Weighted clusters for the spin-1/2 Heisenberg model on the pendant-spin PtS net, J = (1, 1, 1)

Spins 1/2 sit on the infinite PtS net with one extra site hanging from every site. Its 3D cell has eight sites (A1, A2, B1, B2, C1, C2, D1, D2), and B1(0,1,0) is B1 shifted by (0,1,0) cells. Each cell's twelve bonds form three symmetry classes:
class 1, J₁ = 1: A1–B1, A1–B1(0,1,0), A1–B2, A1–B2(0,1,0), A2–B1, A2–B1(1,0,0), A2–B2(0,0,−1), A2–B2(1,0,−1) (making a connected net)
class 2, J₂ = 1: A1–C2, A2–C1 (to the pendant sites, making dimers)
class 3, J₃ = 1: B1–D1, B2–D2 (to the pendant sites, making dimers)
H = Σ J Sᵢ·Sⱼ counts each bond once, with ħ = 1. Bound the ground-state energy per site, e.

Bounds are rounded outwards (lower ones down, upper ones up). Gaps and percentages come from the printed numbers.

Let c₁, c₂, c₃ be the means of ⟨S·S⟩ over each class. Then e = c₁ + 0.25 c₂ + 0.25 c₃. Adding angular momenta shows 2c₁ + c₂ ≥ −5/4 on a three-arm star (A1, B1, B2, C2) and 2c₁ + c₃ ≥ −5/4 on a three-arm star (B1, A1, A2, D1). Multiplying by 0.25 and 0.25 and summing gives e ≥ −0.6250.

Any state bounds e from above. These repeat a unit along the given cell vectors, perhaps with commuting or disjoint gates on top, so that interval arithmetic can evaluate them on the infinite lattice.
optimized unit | repeated by | e ≤
eight unentangled spins | (1,0,0) (0,1,0) (0,0,1) | −0.375 + 10⁻⁶
eight spins with 12 commuting gates exp(−iθSᶻSᶻ), one a bond, in local axes | (1,0,0) (0,1,0) (0,0,1) | −0.4837
one 16-site cluster | (1,1,0) (1,−1,0) (0,0,1) | −0.4707
one 16-site cluster joined by two 4-site gates | (1,1,0) (1,−1,0) (0,0,1) | −0.4920

For Anderson's cluster bound, spread one cell's total couplings, 8 for c₁, 2 for c₂ and 2 for c₃, over the matching terms in a cluster, to make an operator W. Averaged over its symmetry copies, ⟨W⟩ = 8e in the ground state, so e ≥ λ/8 for its lowest eigenvalue λ. The weights can be tuned, and other terms added with weights that cancel over equivalent places, since neither changes that average. These are six of 44 clusters tried with tuned weights, each the best trade-off of bound and simplicity in its size range, except V, picked as a weaker contrast:
I, a class-1 bond with four of its eight neighbours: A1, B1, B2, C2, D1, B1(0,1,0)
II, a class-1 bond with six of its eight neighbours: A1, B1, C2, D1, A1(0,−1,0), B1(0,1,0), A2, A2(−1,0,0)
III, a class-1 bond with its eight neighbours and one further site: A1, B1, B2, A1(0,−1,0), C2, D1, B1(0,1,0), B2(0,1,0), A2, A2(−1,0,0), D1(0,1,0)
IV, A1 with its five neighbours and seven further sites: A1, B1, B1(0,1,0), B2, B2(0,1,0), C2, A1(0,−1,0), A1(0,1,0), D1, D1(0,1,0), D2, A2, A2(−1,0,0)
V, B1 with four of its five neighbours and eight further sites: B1, A1, A2, A1(0,−1,0), A2(−1,0,0), B2, B2(0,0,−1), D2, D2(0,0,−1), C1, C2, C1(−1,0,0), C2(0,−1,0)
VI, B1 with its five neighbours and ten further sites: B1, D1, A1, A2, A1(0,−1,0), A2(−1,0,0), B2, B2(0,0,−1), C1, C2, C1(−1,0,0), C2(0,−1,0), B1(1,0,0), B1(−1,0,0), B1(0,1,0), B1(0,−1,0)

The table has certified lower bounds on e, with the number of free weights in brackets. The gap is from a row's best bound to the best trial state's energy, relative to that energy's magnitude, 0.4920.
cluster | sites | bonds by class | equal weights | tuned weights | added pair terms | added four-site terms | gap | seconds
I | 6 | 3+1+1 | −0.6122 | −0.6010 (2) | −0.5936 (4) | −0.5936 (7) | 21% | <0.1
II | 8 | 5+1+1 | −0.5758 | −0.5628 (3) | −0.5517 (8) | −0.5514 (26) | 12% | 0.2
III | 11 | 8+1+2 | −0.5984 | −0.5394 (7) | −0.5314 (23) | not run | 8.0% | 0.8
IV | 13 | 10+1+3 | −0.5976 | −0.5338 (10) | −0.5214 (39) | not run | 6.0% | 8
V | 13 | 8+4+2 | −0.5834 | −0.5833 (1) | −0.5833 (2) | −0.5823 (10) | 18% | 0.6
VI | 16 | 12+4+1 | −0.5865 | −0.5279 (2) | −0.5238 (4) | not run | 6.5% | 18
On IV, tuned weights close 60% of the gap from −0.5976 and added pair terms 12%. The 11 sites of III beat the 13 of V by 0.0509.

Number the sites of VI from 1 to 16. Each row's terms share its weight evenly.
for | terms | equal weight | mean in a ground state of that W | tuned weight
c₁ | 1–3, 1–4, 1–5, 1–6 | 8/3 | −0.143 | 6.1
c₁ | 3–7, 4–8, 5–7, 6–8 | 8/3 | −0.369 | 0.9
c₁ | 3–15, 4–13, 5–16, 6–14 | 8/3 | −0.473 | 1
c₂ | 3–10, 4–9, 5–12, 6–11 | 2 | −0.356 | 2
c₃ | 1–2 | 2 | −0.676 | 2
Equal weights let c₁ be −0.473 on 3–15 but −0.143 on the equivalent 1–3. Tuning gives these two terms the weights 0.25 and 1.5, and both means become −0.291 in a mixture of the tuned W's lowest states. For total Sᶻ = 1, 2, 3, 4, 5, W's lowest levels are −4.2225, −4.2225, −4.2225, −3.8162, −3.2729, and no other sector goes below the least of them. With these rounded weights, interval Cholesky factorization proves W ≥ −4.2226, so e ≥ −0.5279.

That optimum still tells apart operators that the lattice makes equivalent. Added terms equalize the set below.
added terms | mean beforehand | weight
S·S on 1–9, 1–10, 1–11, 1–12 | 0.199 | −1.6
S·S on 7–10, 7–12, 8–9, 8–11 | 0.232 | 0.9
S·S on 9–13, 10–15, 11–14, 12–16 | 0.231 | 0.7
The five earlier weights are now 5.3, 1.3, 1.4, 2, 2. With this rounding, W ≥ −4.1904, so e ≥ −0.5238, a gain of 0.0041.

The best lower bound is the table's entry for IV with added pair terms, whose certificate isn't printed. So −0.5214 ≤ e ≤ −0.4920, which is 0.1170 to 0.1464 below the unentangled state's −0.375. Quantum Monte Carlo on 1152 sites at temperature 1/40 gives an uncertified −0.4961 ± 0.0001, 86% of the way from the lower bound to the upper.
uncertified mean | optimum of cluster IV | best trial state | difference × coefficient in e
c₁ | −0.2838 | −0.2637 | 0.0201
c₂ | −0.4844 | −0.4567 | 0.0069
c₃ | −0.4657 | −0.4567 | 0.0023
The last column adds up to 0.0293, which differs from cluster IV's gap of 0.0294 owing to rounding.

Retuning cluster IV, without added terms, at other values of J₃ gives these bounds, beside its uncertified means:
J₃ | e ≥ | c₁ | c₂ | c₃
0.25 | −0.4550 | −0.34 | −0.39 | −0.34
0.5 | −0.4782 | −0.32 | −0.42 | −0.40
0.75 | −0.5047 | −0.31 | −0.45 | −0.45
1.25 | −0.5653 | −0.28 | −0.50 | −0.52
1.5 | −0.5987 | −0.26 | −0.53 | −0.55
2 | −0.6707 | −0.23 | −0.58 | −0.60
Used as a trial state at another J₃, the original ground state has energy e + (0.25 c₃)(J₃ − 1), which can't be below that row's bound. Since e ≤ −0.4920, J₃ = 2 gives c₃ ≥ (−0.6707 + 0.4920)/0.25 ≥ −0.715 and J₃ = 0.25 gives c₃ ≤ (−0.4550 + 0.4920)/(−0.1875) ≤ −0.197.